# Completing a square for each off-diagonal term: one Ar–F σ bond and two lone pairs of ArF⁺ at 1.59 Å

ArF⁺, with its nuclei 1.59 Å apart along z. We keep 6 electrons in 4 localized RHF/cc-pVDZ orbitals, and freeze the other 20. Filled in the mean field: 1 = σ(Ar–F), 2 = px(F), 3 = py(F). Empty: 4 = σ*(Ar–F). Only the repulsion integrals that round to at least 40 millihartree in size are kept, and the mean field of the others is included in h.

H = Σ h_pq E_pq + ½ Σ (pq|rs) (E_pq E_rs − δ_qr E_ps), where E_pq = a†_p↑ a_q↑ + a†_p↓ a_q↓. It is defined by these rounded integrals, in units of 10 millihartree, with h_pq = h_qp and (pq|rs) = (qp|rs) = (rs|pq). Any others are zero.
h11 = −447, h22 = −488, h33 = −488, h44 = −390, h14 = 101
(11|11) = 70, (11|22) = 61, (11|33) = 61, (11|44) = 63, (22|22) = 94, (22|33) = 84, (22|44) = 64, (33|33) = 94, (33|44) = 64, (44|44) = 63
(14|14) = 20, (23|23) = 5
(11|14) = −6, (22|14) = −24, (33|14) = −24, (44|14) = −10

Proved bounds are rounded outwards, the gaps between them come from the printed numbers, and a number after “at most” is rounded up. Means, estimates and other approximate numbers below are rounded one at a time, so a list of them can miss its exact total in the last digit, and one that shows as zero may just be small. The bounds and gains that are used to compare choices come from unrounded coefficients, so a proof with rounded ones can differ from them. Choices that are combined are tuned again together, so their gains do not simply add.

The aim is to bound the lowest energy E with three up and three down electrons from below, by using the Cauchy–Schwarz inequality to trade every term that moves electrons for terms that only count them.

## A trial state

H is small enough to diagonalize numerically, so we use the ground state and its energy to choose a short trial state, allowing up to nine configurations and 30 determinants in all. For an upper bound, mix these configurations, where |2220⟩ means a†_1↑ a†_1↓ a†_2↑ a†_2↓ a†_3↑ a†_3↓ acting on the vacuum, and so on:
φ1 = |2220⟩
φ2 = |0222⟩
The determinant |2220⟩ has the energy −2·447 − 2·488 − 2·488 + 70 + 94 + 94 + 4·61 + 4·61 + 4·84 − 2·5 = −1774. By the Slater–Condon rules, the lower triangle of ⟨φi|H + 1774|φj⟩ is
φ1: 0
φ2: 20, 131
Take ψ = 20 φ1 − 3 φ2. Then ⟨ψ|H + 1774|ψ⟩ = −1221 and ⟨ψ|ψ⟩ = 409, so E ≤ −1774 − 1221/409 ≤ −1776.98.

## The terms to pay for

Write a1 = a_1↑ and b1 = a_1↓, x1 = a1†a1 and y1 = b1†b1 for their occupations, x1′ = 1 − x1, and so on. Let D be the part of H that is diagonal in these occupations. The ground state can be taken even or odd under reversing all spins. Then a term and its mirror image have the same mean, so we add their coefficients, and we average over each determinant and its mirror image. Measured from −1774, D has the values
|2220⟩ 0, |22↑↓⟩ 17, |2↑2↓⟩ 17, |2↑↓2⟩ 53, |↑22↓⟩ 62, |2202⟩ 63, |2022⟩ 63, |↑2↓2⟩ 76, |↑↓22⟩ 76, |0222⟩ 131

The amplitude of a single hop can depend on the other occupations. Wherever the hop can act, we can rewrite it by using x + x′ = 1 and the fixed numbers of electrons: the x′ add up to 1 and the y′ add up to 1. We choose the form whose pieces will be cheapest, which usually means factors that are rarely 1 in ψ:
a4†a1: 202 − 12 y1 − 48 x2 − 48 y2 − 48 x3 − 48 y3 − 20 y4 becomes −10 y1′ + 26 y2′ + 26 y3′ − 2 y4′

The rest of H is then Σ t (X + X†), with these terms.

| term | X | t | 2t ⟨X⟩ in ψ |
| --- | --- | --- | --- |
| 1 | a1†b4†b1a4 | 20 | 0.00 |
| 2 | a2†b3†b2a3 | 5 | 0.00 |
| 3 | a3†b3†b2a2 | 5 | 0.00 |
| 4 | a4†b4†b1a1 | 20 | −5.87 |
| 5 | y1′a4†a1 | −10 | 0.00 |
| 6 | y2′a4†a1 | 26 | 0.00 |
| 7 | y3′a4†a1 | 26 | 0.00 |
| 8 | y4′a4†a1 | −2 | 0.00 |

## Choosing how to factor each term

If X = ±A†B, and α and β are positive with αβ ≥ t², then
α A†A + β B†B + t (X + X†) = (αA ± tB)†(αA ± tB)/α + (β − t²/α) B†B ≥ 0.
So the term can be traded for −α A†A − β B†B, which is diagonal. In a state where these two have the means p and q, the best ratio is α/β = q/p, and the trade costs 2|t| √(pq). We want the factoring with the smallest pq, among those with at most two fermion operators in each factor. To estimate p and q, use ψ, adding 0.001 to the probability of every determinant, without normalizing again, so that none is free.

Term 1, a1†b4†b1a4:
(b4a1)†(b1a4): ⟨x1y4⟩ ≈ 0.009 and ⟨x4y1⟩ ≈ 0.009, which costs about 0.36
−(b1†a1)†(b4†a4): ⟨x1y1′⟩ ≈ 0.003 and ⟨x4y4′⟩ ≈ 0.003, which costs about 0.12
(a4†a1)†(b4†b1): ⟨x1x4′⟩ ≈ 0.982 and ⟨y1y4′⟩ ≈ 0.982, which costs about 39.28
(b1†b4)†(a1†a4): ⟨y1′y4⟩ ≈ 0.026 and ⟨x1′x4⟩ ≈ 0.026, which costs about 1.04
−(a4†b4)†(a1†b1): ⟨x4′y4⟩ ≈ 0.003 and ⟨x1′y1⟩ ≈ 0.003, which costs about 0.12
(a4†b1†)†(a1†b4†): ⟨x4′y1′⟩ ≈ 0.001 and ⟨x1′y4′⟩ ≈ 0.001, which costs about 0.04
Take (a4†b1†)†(a1†b4†).

Term 4, a4†b4†b1a1:
(b4a4)†(b1a1): ⟨x4y4⟩ ≈ 0.031 and ⟨x1y1⟩ ≈ 0.987, which costs about 7.00
−(b1†a4)†(b4†a1): ⟨x4y1′⟩ ≈ 0.025 and ⟨x1y4′⟩ ≈ 0.981, which costs about 6.26
(a1†a4)†(b4†b1): ⟨x1′x4⟩ ≈ 0.026 and ⟨y1y4′⟩ ≈ 0.982, which costs about 6.39
(b1†b4)†(a4†a1): ⟨y1′y4⟩ ≈ 0.026 and ⟨x1x4′⟩ ≈ 0.982, which costs about 6.39
−(a1†b4)†(a4†b1): ⟨x1′y4⟩ ≈ 0.025 and ⟨x4′y1⟩ ≈ 0.981, which costs about 6.26
(a1†b1†)†(a4†b4†): ⟨x1′y1′⟩ ≈ 0.023 and ⟨x4′y4′⟩ ≈ 0.979, which costs about 6.00
Take (a1†b1†)†(a4†b4†).

Term 5, y1′a4†a1:
(b1†a4)†(b1†a1): ⟨x4y1′⟩ ≈ 0.025 and ⟨x1y1′⟩ ≈ 0.003, which costs about 0.17
−(a1†b1†)†(a4†b1†): ⟨x1′y1′⟩ ≈ 0.023 and ⟨x4′y1′⟩ ≈ 0.001, which costs about 0.10
(y1′)†(a4†a1): ⟨y1′⟩ ≈ 0.026 and ⟨x1x4′⟩ ≈ 0.982, which costs about 3.20
(a1†a4)†(y1′): ⟨x1′x4⟩ ≈ 0.026 and ⟨y1′⟩ ≈ 0.026, which costs about 0.52
Take −(a1†b1†)†(a4†b1†).

Term 6, y2′a4†a1:
(b2†a4)†(b2†a1): ⟨x4y2′⟩ ≈ 0.003 and ⟨x1y2′⟩ ≈ 0.003, which costs about 0.16
−(a1†b2†)†(a4†b2†): ⟨x1′y2′⟩ ≈ 0.001 and ⟨x4′y2′⟩ ≈ 0.001, which costs about 0.05
(y2′)†(a4†a1): ⟨y2′⟩ ≈ 0.004 and ⟨x1x4′⟩ ≈ 0.982, which costs about 3.26
(a1†a4)†(y2′): ⟨x1′x4⟩ ≈ 0.026 and ⟨y2′⟩ ≈ 0.004, which costs about 0.53
Take −(a1†b2†)†(a4†b2†).

## Balancing the squares

Factor the other terms by the same rule. The bound will be the lowest value of what is left of D, so no determinant may be lowered too far. Each proof is tuned with a small margin for rounding and a slight preference for small α and β, which can lower its bound a little. With the ratios that suit ψ, |↑22↓⟩ would be left at about −13.3. Shifting the ratios numerically, to make the lowest value as high as possible, gives these.

| term | t | X | α A†A | β B†B | slack in ψ |
| --- | --- | --- | --- | --- | --- |
| 1 | 20 | (a4†b1†)†(a1†b4†) | 20 x4′y1′ | 20 x1′y4′ | 0.00 |
| 2 | 5 | (a3†b2†)†(a2†b3†) | 5 x3′y2′ | 5 x2′y3′ | 0.00 |
| 3 | 5 | (a2†b2†)†(a3†b3†) | 5 x2′y2′ | 5 x3′y3′ | 0.00 |
| 4 | 20 | (a1†b1†)†(a4†b4†) | 131 x1′y1′ | 3.06 x4′y4′ | 0.01 |
| 5 | −10 | −(a1†b1†)†(a4†b1†) | 2.58 x1′y1′ | 38.8 x4′y1′ | 0.06 |
| 6 | 26 | −(a1†b2†)†(a4†b2†) | 26 x1′y2′ | 26 x4′y2′ | 0.00 |
| 7 | 26 | −(a1†b3†)†(a4†b3†) | 26 x1′y3′ | 26 x4′y3′ | 0.00 |
| 8 | −2 | −(a1†b4†)†(a4†b4†) | 50 x1′y4′ | 0.08 x4′y4′ | 0.08 |

What is left of D is
|2220⟩ −3.14, |22↑↓⟩ 4, |2↑2↓⟩ 4, |2↑↓2⟩ 48, |↑22↓⟩ −2.4, |2202⟩ 58, |2022⟩ 58, |↑2↓2⟩ 63, |↑↓22⟩ 63, |0222⟩ −2.58
Its lowest value gives E ≥ −1774 − 3.14 = −1777.14. That is at most 0.16 below the upper bound. The slacks in the table account for 0.15, and determinants that are left above the lowest for 0.01.

## Looking for better squares

No ratios can do much better with these squares, because they can't rule out a mixture of determinants with about these probabilities, each including its mirror image, in which the terms lower the energy by as much as the squares allow:
|2220⟩ 0.975, |↑22↓⟩ 0.0030, |0222⟩ 0.023
These are rounded, and any under 0.000001 are left out, so they may not add up to exactly 1.

A new square can help only if it rules that mixture out.
- Another factoring can help only if its pq is smaller for the mixture.
- Putting 1 = a†a + aa† between A† and B, for any spin orbital, gives factors with one more fermion operator, which lower fewer determinants.
- A square of two products lets its term lower the energy, whatever its sign in ψ. If the term doesn't really lower the energy, add a third product that cancels the other two on ψ. Its cross terms change other terms' coefficients.

For each term, we scan all the other factorings, and all the ways to insert 1 just once in its present factoring, to find which cost least for the mixture. We also scan the terms' factors for a third product that cancels well. The candidates are the most promising few of each kind, judged by their costs and by the terms' signs in ψ.

With the best unrounded ratios, the squares so far give about −1777.12. Here are the candidates that the scan picks, with costs from the unrounded probabilities, and each with the rise from that when all the ratios are balanced again (computed, not proved).
1. Factor some of term 1 as (b4a1)†(b1a4). Its cost for the mixture goes from 0.06 to 0.06. Rise: 0.00.
2. Factor some of term 2 as −(b2†a2)†(b3†a3). Its cost for the mixture goes from 0.00 to 0.00. Rise: 0.00.
3. Square a1†b1† + a4†b1† + 0.15 a4†b4† for term 5. That term's full cost for the mixture is 0.12, and it contributes 0.00 in ψ. Rise: 0.13.
We add them in turn, largest rise first, and keep up to four that each gain more than 0.03 plus 6% of the gap to the upper bound, both alone and on top of those already kept. If together they close less than 15% of that gap, we keep none.
Take candidate 3, for a bound of about −1776.99.

We scan again, and try two candidates, but none raises the bound by as much as 0.01 (computed, not proved).

## The improved proof

With |A|² = A†A, subtract
13.3|a1†b1† + a4†b1† + 0.15 a4†b4†|², which takes 13.3 x1′y1′ + 13.3 x4′y1′ + 0.29925 x4′y4′ from D
That leaves t = 18.005 for term 4, t = 3.3 for term 5 and t = −0.005 for term 8.

| term | t | X | α A†A | β B†B | slack in ψ |
| --- | --- | --- | --- | --- | --- |
| 1 | 20 | (a4†b1†)†(a1†b4†) | 20 x4′y1′ | 20 x1′y4′ | 0.00 |
| 2 | 5 | (a3†b2†)†(a2†b3†) | 5 x3′y2′ | 5 x2′y3′ | 0.00 |
| 3 | 5 | (a2†b2†)†(a3†b3†) | 5 x2′y2′ | 5 x3′y3′ | 0.00 |
| 4 | 18.005 | (a1†b1†)†(a4†b4†) | 120 x1′y1′ | 2.71 x4′y4′ | 0.01 |
| 5 | 3.3 | −(a1†b1†)†(a4†b1†) | 0.23 x1′y1′ | 48 x4′y1′ | 0.01 |
| 6 | 26 | −(a1†b2†)†(a4†b2†) | 26 x1′y2′ | 26 x4′y2′ | 0.00 |
| 7 | 26 | −(a1†b3†)†(a4†b3†) | 26 x1′y3′ | 26 x4′y3′ | 0.00 |
| 8 | −0.005 | −(a1†b4†)†(a4†b4†) | 0.49 x1′y4′ | 0.01 x4′y4′ | 0.01 |

What is left of D is
|2220⟩ −3.01925, |22↑↓⟩ 4, |2↑2↓⟩ 4, |2↑↓2⟩ 48, |↑22↓⟩ 11.105, |2202⟩ 58, |2022⟩ 58, |↑2↓2⟩ 63, |↑↓22⟩ 63, |0222⟩ −2.53
Its lowest value gives E ≥ −1774 − 3.01925 = −1777.01925. That is at most 0.04 below the upper bound. The slacks in the table account for 0.03, the squares of three products for 0.00, and determinants that are left above the lowest for 0.01.

## Result

So, rounding outwards, −1777.02 ≤ E ≤ −1776.98 is proved for this Hamiltonian. The window is 0.04 wide (about 0.40 millihartree), against the 2.98 by which the upper bound lies below the lowest determinant. Diagonalizing in floating point gives E ≈ −1776.99, which isn't part of the proof.

# The same method for the out-of-plane π electrons of hydrazoic acid with its N1–H bond stretched to 1.35 Å

Hydrazoic acid (HN₃, SMILES N=[N+]=[N-], with its heavy atoms numbered from the left), with its N1–H bond stretched from 1.00 to 1.35 Å. Bond lengths in Å: N1–N2 1.19; N2–N3 1.12. We keep 4 electrons in 3 delocalized RHF/cc-pVDZ orbitals, named by their main parts, and freeze the other 18. Filled in the mean field: 1 = p(N1) + p(N2) + p(N3), 2 = p(N1) − p(N3). Empty: 3 = p(N1) − p(N2) + p(N3). Only the repulsion integrals that round to at least 20 millihartree in size are kept, and the mean field of the others is included in h.

H = Σ h_pq E_pq + ½ Σ (pq|rs) (E_pq E_rs − δ_qr E_ps), where E_pq = a†_p↑ a_q↑ + a†_p↓ a_q↓. It is defined by these rounded integrals, in units of 10 millihartree, with h_pq = h_qp and (pq|rs) = (qp|rs) = (rs|pq). Any others are zero.
h11 = −195, h22 = −157, h33 = −140, h13 = 14, h23 = −2
(11|11) = 52, (11|22) = 42, (11|33) = 51, (22|22) = 45, (22|33) = 44, (33|33) = 53
(12|12) = 12, (13|13) = 12, (23|23) = 13
(11|12) = −2, (11|13) = −8, (22|12) = 2, (22|13) = 3, (22|23) = 2, (33|12) = −2, (33|13) = −6, (33|23) = −2
(12|23) = 12

The aim is to bound the lowest energy E with two up and two down electrons from below, by using the Cauchy–Schwarz inequality to trade every term that moves electrons for terms that only count them.

## A trial state

H is small enough to diagonalize numerically, so we use the ground state and its energy to choose a short trial state, allowing up to nine configurations and 30 determinants in all. For an upper bound, mix these configurations, where |↑2↓⟩ means a†_1↑ a†_2↑ a†_2↓ a†_3↓ acting on the vacuum, and so on:
φ1 = |220⟩
φ2 = |202⟩
φ3 = |022⟩
φ4 = |↑2↓⟩ − |↓2↑⟩
The determinant |220⟩ has the energy −2·195 − 2·157 + 52 + 45 + 4·42 − 2·12 = −463. By the Slater–Condon rules, the lower triangle of ⟨φi|H + 463|φj⟩ is
φ1: 0
φ2: 13, 78
φ3: 12, 12, 117
φ4: 0, −24, 4, 138
Take ψ = 50 φ1 − 8 φ2 − 4 φ3 − φ4. Then ⟨ψ|H + 463|ψ⟩ = −7782 and ⟨ψ|ψ⟩ = 2582, so E ≤ −463 − 7782/2582 ≤ −466.01.

## The terms to pay for

The ground state can be taken even or odd under reversing all spins. Then a term and its mirror image have the same mean, so we add their coefficients, and we average over each determinant and its mirror image. Measured from −463, D has the values
|220⟩ 0, |2↑↓⟩ 34, |↑2↓⟩ 57, |202⟩ 78, |↑↓2⟩ 91, |022⟩ 117

The amplitude of a single hop can depend on the other occupations. Wherever the hop can act, we can rewrite it by using x + x′ = 1 and the fixed numbers of electrons: the x′ add up to 1 and the y′ add up to 1. We choose the form whose pieces will be cheapest, which usually means factors that are rarely 1 in ψ:
a2†a1: −4 y1 + 4 y2 − 4 x3 − 4 y3 becomes −4 y1′ − 12 y2′ − 4 y3′
a3†a1: 28 − 16 y1 − 18 x2 + 6 y2 − 12 y3 becomes 4 y1′ − 18 y2′
a3†a2: −4 + 4 y2 − 4 y3 becomes −4 y1′ − 8 y2′

The rest of H is then Σ t (X + X†), with these terms.

| term | X | t | 2t ⟨X⟩ in ψ |
| --- | --- | --- | --- |
| 1 | a1†b2†b1a2 | 12 | 0.00 |
| 2 | a1†b3†b2a2 | 24 | −0.15 |
| 3 | a1†b3†b1a3 | 12 | 0.01 |
| 4 | a2†b2†b1a1 | 12 | 0.30 |
| 5 | a2†b3†b2a1 | 24 | 0.00 |
| 6 | a2†b3†b2a3 | 13 | 0.00 |
| 7 | a3†b3†b1a1 | 12 | −1.86 |
| 8 | a3†b3†b2a2 | 13 | −4.03 |
| 9 | y1′a2†a1 | −4 | 0.00 |
| 10 | y2′a2†a1 | −12 | 0.00 |
| 11 | y3′a2†a1 | −4 | 0.00 |
| 12 | y1′a3†a1 | 4 | 0.01 |
| 13 | y2′a3†a1 | −18 | 0.00 |
| 14 | y1′a3†a2 | −4 | 0.00 |
| 15 | y2′a3†a2 | −8 | 0.00 |

## Choosing how to factor each term

Term 2, a1†b3†b2a2:
(b3a1)†(b2a2): ⟨x1y3⟩ ≈ 0.02917 and ⟨x2y2⟩ ≈ 0.97921, which costs about 8.11
−(b2†a1)†(b3†a2): ⟨x1y2′⟩ ≈ 0.0268 and ⟨x2y3′⟩ ≈ 0.9706, which costs about 7.74
(a2†a1)†(b3†b2): ⟨x1x2′⟩ ≈ 0.0278 and ⟨y2y3′⟩ ≈ 0.9716, which costs about 7.89
(b2†b3)†(a1†a2): ⟨y2′y3⟩ ≈ 0.0278 and ⟨x1′x2⟩ ≈ 0.0096, which costs about 0.78
−(a2†b3)†(a1†b2): ⟨x2′y3⟩ ≈ 0.0268 and ⟨x1′y2⟩ ≈ 0.0086, which costs about 0.73
(a2†b2†)†(a1†b3†): ⟨x2′y2′⟩ ≈ 0.0258 and ⟨x1′y3′⟩ ≈ 0.0014, which costs about 0.29
Take (a2†b2†)†(a1†b3†).

Term 7, a3†b3†b1a1:
(b3a3)†(b1a1): ⟨x3y3⟩ ≈ 0.035 and ⟨x1y1⟩ ≈ 0.997, which costs about 4.48
−(b1†a3)†(b3†a1): ⟨x3y1′⟩ ≈ 0.0082 and ⟨x1y3′⟩ ≈ 0.9702, which costs about 2.14
(a1†a3)†(b3†b1): ⟨x1′x3⟩ ≈ 0.0096 and ⟨y1y3′⟩ ≈ 0.9716, which costs about 2.32
(b1†b3)†(a3†a1): ⟨y1′y3⟩ ≈ 0.0096 and ⟨x1x3′⟩ ≈ 0.9716, which costs about 2.32
−(a1†b3)†(a3†b1): ⟨x1′y3⟩ ≈ 0.0082 and ⟨x3′y1⟩ ≈ 0.9702, which costs about 2.14
(a1†b1†)†(a3†b3†): ⟨x1′y1′⟩ ≈ 0.0072 and ⟨x3′y3′⟩ ≈ 0.9692, which costs about 2.00
Take (a1†b1†)†(a3†b3†).

Term 8, a3†b3†b2a2:
(b3a3)†(b2a2): ⟨x3y3⟩ ≈ 0.035 and ⟨x2y2⟩ ≈ 0.979, which costs about 4.81
−(b2†a3)†(b3†a2): ⟨x3y2′⟩ ≈ 0.0268 and ⟨x2y3′⟩ ≈ 0.9706, which costs about 4.19
(a2†a3)†(b3†b2): ⟨x2′x3⟩ ≈ 0.0278 and ⟨y2y3′⟩ ≈ 0.9716, which costs about 4.27
(b2†b3)†(a3†a2): ⟨y2′y3⟩ ≈ 0.0278 and ⟨x2x3′⟩ ≈ 0.9716, which costs about 4.27
−(a2†b3)†(a3†b2): ⟨x2′y3⟩ ≈ 0.0268 and ⟨x3′y2⟩ ≈ 0.9706, which costs about 4.19
(a2†b2†)†(a3†b3†): ⟨x2′y2′⟩ ≈ 0.0258 and ⟨x3′y3′⟩ ≈ 0.9692, which costs about 4.11
Take (a2†b2†)†(a3†b3†).

Term 10, y2′a2†a1:
(b2†a2)†(b2†a1): ⟨x2y2′⟩ ≈ 0.002 and ⟨x1y2′⟩ ≈ 0.027, which costs about 0.18
−(a1†b2†)†(a2†b2†): ⟨x1′y2′⟩ ≈ 0.001 and ⟨x2′y2′⟩ ≈ 0.026, which costs about 0.12
(y2′)†(a2†a1): ⟨y2′⟩ ≈ 0.028 and ⟨x1x2′⟩ ≈ 0.028, which costs about 0.67
(a1†a2)†(y2′): ⟨x1′x2⟩ ≈ 0.0096 and ⟨y2′⟩ ≈ 0.0278, which costs about 0.39
Take −(a1†b2†)†(a2†b2†).

Term 13, y2′a3†a1:
(b2†a3)†(b2†a1): ⟨x3y2′⟩ ≈ 0.0268 and ⟨x1y2′⟩ ≈ 0.0268, which costs about 0.96
−(a1†b2†)†(a3†b2†): ⟨x1′y2′⟩ ≈ 0.001 and ⟨x3′y2′⟩ ≈ 0.001, which costs about 0.04
(y2′)†(a3†a1): ⟨y2′⟩ ≈ 0.0278 and ⟨x1x3′⟩ ≈ 0.9716, which costs about 5.92
(a1†a3)†(y2′): ⟨x1′x3⟩ ≈ 0.0096 and ⟨y2′⟩ ≈ 0.0278, which costs about 0.59
Take −(a1†b2†)†(a3†b2†).

## Balancing the squares

Factor the other terms by the same rule. With the ratios that suit ψ, |022⟩ would be left at about −48.2. Shifting the ratios numerically, to make the lowest value as high as possible, gives these.

| term | t | X | α A†A | β B†B | slack in ψ |
| --- | --- | --- | --- | --- | --- |
| 1 | 12 | (a2†b1†)†(a1†b2†) | 12 x2′y1′ | 12 x1′y2′ | 0.00 |
| 2 | 24 | (a2†b2†)†(a1†b3†) | 6.97 x2′y2′ | 82.7 x1′y3′ | 0.06 |
| 3 | 12 | (a3†b1†)†(a1†b3†) | 12 x3′y1′ | 12 x1′y3′ | 0.02 |
| 4 | 12 | (a1†b1†)†(a2†b2†) | 20.1 x1′y1′ | 7.17 x2′y2′ | 0.60 |
| 5 | 24 | (a1†b2†)†(a2†b3†) | 44.7 x1′y2′ | 12.89 x2′y3′ | 0.00 |
| 6 | 13 | (a3†b2†)†(a2†b3†) | 13 x3′y2′ | 13 x2′y3′ | 0.00 |
| 7 | 12 | (a1†b1†)†(a3†b3†) | 97.5 x1′y1′ | 1.48 x3′y3′ | 0.18 |
| 8 | 13 | (a2†b2†)†(a3†b3†) | 63 x2′y2′ | 2.69 x3′y3′ | 0.14 |
| 9 | −4 | −(a1†b1†)†(a2†b1†) | 1.2 x1′y1′ | 13.4 x2′y1′ | 0.01 |
| 10 | −12 | −(a1†b2†)†(a2†b2†) | 67.4 x1′y2′ | 2.14 x2′y2′ | 0.05 |
| 11 | −4 | −(a1†b3†)†(a2†b3†) | 4.57 x1′y3′ | 3.51 x2′y3′ | 0.00 |
| 12 | 4 | −(a1†b1†)†(a3†b1†) | 1.95 x1′y1′ | 8.22 x3′y1′ | 0.03 |
| 13 | −18 | −(a1†b2†)†(a3†b2†) | 33.5 x1′y2′ | 9.68 x3′y2′ | 0.00 |
| 14 | −4 | −(a2†b1†)†(a3†b1†) | 6.52 x2′y1′ | 2.46 x3′y1′ | 0.00 |
| 15 | −8 | −(a2†b2†)†(a3†b2†) | 2.66 x2′y2′ | 24.1 x3′y2′ | 0.07 |

What is left of D is
|220⟩ −4.17, |2↑↓⟩ −4.09, |↑2↓⟩ −3.975, |202⟩ −3.94, |↑↓2⟩ −3.76, |022⟩ −3.75
Its lowest value gives E ≥ −463 − 4.17 = −467.17. That is at most 1.16 below the upper bound. The slacks in the table account for 1.16, and determinants that are left above the lowest for 0.01. Rounding accounts for the remaining −0.01.

## Looking for better squares

No ratios can do much better with these squares, because they can't rule out a mixture of determinants with about these probabilities, each including its mirror image, in which the terms lower the energy by as much as the squares allow:
|220⟩ 0.929, |2↑↓⟩ 0.0085, |↑2↓⟩ 0.0066, |202⟩ 0.039, |↑↓2⟩ 0.0025, |022⟩ 0.014
These are rounded, and any under 0.000001 are left out, so they may not add up to exactly 1.

With the best unrounded ratios, the squares so far give about −467.14. Here are the candidates that the scan picks, with costs from the unrounded probabilities, and each with the rise from that when all the ratios are balanced again (computed, not proved).
1. Square a2†b2† + a1†b3† − 1.8 a1†b1† for term 2. That term's full cost for the mixture is 0.54, and it contributes −0.15 in ψ. Rise: 0.00.
2. Square a1†b1† + a2†b2† + 0.24 a3†b3† for term 4. That term's full cost for the mixture is 0.56, and it contributes 0.30 in ψ. Rise: 0.87.
3. Square a1†b2† + a2†b2† − 2 a1†b1† for term 10. That term's full cost for the mixture is 0.17, and it contributes 0.00 in ψ. Rise: 0.00.
4. Factor some of term 12 as (b1†a3)†(b1†a1). Its cost for the mixture goes from 0.05 to 0.07. Rise: 0.00.
5. Factor some of term 15 as (b2†a3)†(b2†a2). Its cost for the mixture goes from 0.21 to 0.24. Rise: 0.00.
Take candidate 2, for a bound of about −466.27.

What can't be ruled out now is a mixture of determinants with about these probabilities, each including its mirror image, in which the terms lower the energy by as much as the squares allow:
|220⟩ 0.949, |2↑↓⟩ 0.0070, |↑2↓⟩ 0.0050, |202⟩ 0.030, |↑↓2⟩ 0.0019, |022⟩ 0.0072
These are rounded, and any under 0.000001 are left out, so they may not add up to exactly 1.

With the best unrounded ratios, the squares so far give about −466.27. Here are the candidates that the scan picks, with costs from the unrounded probabilities, and each with the rise from that when all the ratios are balanced again (computed, not proved).
1. Square a2†b2† + a1†b3† − 1.8 a1†b1† for term 2. That term's full cost for the mixture is 0.41, and it contributes −0.15 in ψ. Rise: 0.06.
2. Square a3†b1† + a1†b3† + 0.5 a1†b1† for term 3. That term's full cost for the mixture is 0.06, and it contributes 0.01 in ψ. Rise: 0.00.
3. Square a1†b2† + a2†b2† − 2 a1†b1† for term 10. That term's full cost for the mixture is 0.13, and it contributes 0.00 in ψ. Rise: 0.00.
4. Factor some of term 12 as (b1†a3)†(b1†a1). Its cost for the mixture goes from 0.03 to 0.04. Rise: 0.00.
5. Factor some of term 15 as (b2†a3)†(b2†a2). Its cost for the mixture goes from 0.16 to 0.19. Rise: 0.00.
Take candidate 1, for a bound of about −466.21.

We allow only two rounds, so we stop here.

## The improved proof

With |A|² = A†A, subtract
16|a1†b1† + a2†b2† + 0.24 a3†b3†|², which takes 16 x1′y1′ + 16 x2′y2′ + 0.9216 x3′y3′ from D
2.2|a2†b2† + a1†b3† − 1.8 a1†b1†|², which takes 2.2 x2′y2′ + 2.2 x1′y3′ + 7.128 x1′y1′ from D
That leaves t = 21.8 for term 2, t = −0.04 for term 4, t = 8.16 for term 7, t = 9.16 for term 8 and t = 0.04 for term 12.

| term | t | X | α A†A | β B†B | slack in ψ |
| --- | --- | --- | --- | --- | --- |
| 1 | 12 | (a2†b1†)†(a1†b2†) | 12 x2′y1′ | 12 x1′y2′ | 0.00 |
| 2 | 21.8 | (a2†b2†)†(a1†b3†) | 5.56 x2′y2′ | 85.6 x1′y3′ | 0.04 |
| 3 | 12 | (a3†b1†)†(a1†b3†) | 12 x3′y1′ | 12 x1′y3′ | 0.02 |
| 4 | −0.04 | (a1†b1†)†(a2†b2†) | 0.08 x1′y1′ | 0.02 x2′y2′ | 0.00 |
| 5 | 24 | (a1†b2†)†(a2†b3†) | 45.9 x1′y2′ | 12.55 x2′y3′ | 0.00 |
| 6 | 13 | (a3†b2†)†(a2†b3†) | 13 x3′y2′ | 13 x2′y3′ | 0.00 |
| 7 | 8.16 | (a1†b1†)†(a3†b3†) | 95 x1′y1′ | 0.71 x3′y3′ | 0.01 |
| 8 | 9.16 | (a2†b2†)†(a3†b3†) | 52.3 x2′y2′ | 1.61 x3′y3′ | 0.02 |
| 9 | −4 | −(a1†b1†)†(a2†b1†) | 1.47 x1′y1′ | 10.9 x2′y1′ | 0.01 |
| 10 | −12 | −(a1†b2†)†(a2†b2†) | 66.9 x1′y2′ | 2.16 x2′y2′ | 0.05 |
| 11 | −4 | −(a1†b3†)†(a2†b3†) | 5.38 x1′y3′ | 2.98 x2′y3′ | 0.00 |
| 12 | 0.04 | −(a1†b1†)†(a3†b1†) | 0.03 x1′y1′ | 0.07 x3′y1′ | 0.00 |
| 13 | −18 | −(a1†b2†)†(a3†b2†) | 34.4 x1′y2′ | 9.42 x3′y2′ | 0.00 |
| 14 | −4 | −(a2†b1†)†(a3†b1†) | 5.68 x2′y1′ | 2.82 x3′y1′ | 0.00 |
| 15 | −8 | −(a2†b2†)†(a3†b2†) | 2.75 x2′y2′ | 23.3 x3′y2′ | 0.07 |

What is left of D is
|220⟩ −3.2416, |2↑↓⟩ −3.125, |↑2↓⟩ −3.035, |202⟩ −2.99, |↑↓2⟩ −2.89, |022⟩ −2.708
Its lowest value gives E ≥ −463 − 3.2416 = −466.2416. That is at most 0.24 below the upper bound. The slacks in the table account for 0.22, the squares of three products for 0.00, and determinants that are left above the lowest for 0.01. Rounding accounts for the remaining 0.01.

## Result

So, rounding outwards, −466.25 ≤ E ≤ −466.01 is proved for this Hamiltonian. The window is 0.24 wide (about 2.4 millihartree), against the 3.01 by which the upper bound lies below the lowest determinant. Diagonalizing in floating point gives E ≈ −466.05, which isn't part of the proof.